A hexomino in the magnetic field B = 3

· ■ ■ ■
■ ■ ■ ·

These unit squares have the origin at the picture's lower left corner. Bound the lowest eigenvalue λ₁ of the continuum (−i∇ − A)², with curl A = B and hard walls.

Bounds, including that on |A|, are rounded outwards (lower ones down, upper ones up). Percentages come from the printed bounds.

The flux is 3×6/2π = 2.86 quanta. Take A = B(0.1x − 0.6y + 0.4, 0.4x − 0.1y − 0.7).

hull corner | A/B | squared
(4, 1) | (0.2, 0.8) | 0.68
(4, 2) | (−0.4, 0.7) | 0.65
(1, 2) | (−0.7, −0.5) | 0.74
(0, 1) | (−0.2, −0.8) | 0.68
(0, 0) | (0.4, −0.7) | 0.65
(3, 0) | (0.7, 0.5) | 0.74

So |A| ≤ 0.861B, and by the triangle inequality no √λₙ moves faster than 0.861 per unit of B. If the bound so carried for level n exceeds Ritz value n − 1, Lehmann–Goerisch restores tight lower bounds below n. Each step thus spends at least one level. At B = 0, where Lehmann–Goerisch starts the chain from Liu's bound on a higher level, 4.5063 ≤ λ₁ ≤ 4.5066. Each row carries one bound to the next field, checks it against the Ritz value below it, and encloses λ₁ there.

at the old B | new B | carried bound | Ritz | λ₁
λ₁₆ ≥ 45.84 | 0.2 | (√45.84 − 0.1722)² ≥ 43.53 | λ₁₅ ≤ 43.21 | 4.509 to 4.510
λ₁₅ ≥ 42.92 | 0.36 | (√42.92 − 0.13776)² ≥ 41.13 | λ₁₄ ≤ 40.89 | 4.515 to 4.516
λ₁₃ ≥ 40.09 | 0.72 | (√40.09 − 0.30996)² ≥ 36.26 | λ₁₂ ≤ 35.99 | 4.542 to 4.543
λ₁₂ ≥ 35.74 | 0.92 | (√35.74 − 0.1722)² ≥ 33.71 | λ₁₁ ≤ 33.57 | 4.565 to 4.566
λ₁₁ ≥ 33.42 | 1.16 | (√33.42 − 0.20664)² ≥ 31.07 | λ₁₀ ≤ 30.92 | 4.599 to 4.601
λ₁₀ ≥ 30.67 | 1.66 | (√30.67 − 0.4305)² ≥ 26.08 | λ₉ ≤ 25.80 | 4.697 to 4.698
λ₈ ≥ 25.41 | 1.9 | (√25.41 − 0.20664)² ≥ 23.36 | λ₇ ≤ 23.24 | 4.755 to 4.757
λ₇ ≥ 23.12 | 2.5 | (√23.12 − 0.5166)² ≥ 18.41 | λ₆ ≤ 18.27 | 4.935 to 4.937
λ₆ ≥ 18.25 | 2.7 | (√18.25 − 0.1722)² ≥ 16.80 | λ₅ ≤ 16.68 | 5.006 to 5.007
λ₅ ≥ 16.64 | 3 | (√16.64 − 0.2583)² ≥ 14.59 | λ₄ ≤ 13.75 | 5.12105 to 5.12141

After 10 steps with 1121 quintic functions (3.0 s), 5.12105 ≤ λ₁ ≤ 5.12141, a width of 0.059% of the magnetic shift, which is about 5.12141 − 4.5063 = 0.61511. Also 8.768 ≤ λ₂ ≤ 8.771 and 12.33 ≤ λ₃ ≤ 12.35. The Landau bound λ₁ ≥ B reaches 59% of λ₁, and the diamagnetic bound, which is the field-free 4.5063, reaches 88%. Uncertified, the field-free state has the position covariance C ≈ [0.182, 0.030; 0.030, 0.136], so its shift B² det C/tr C ≈ 0.675 in the best linear gauge is 1.10 times the true one.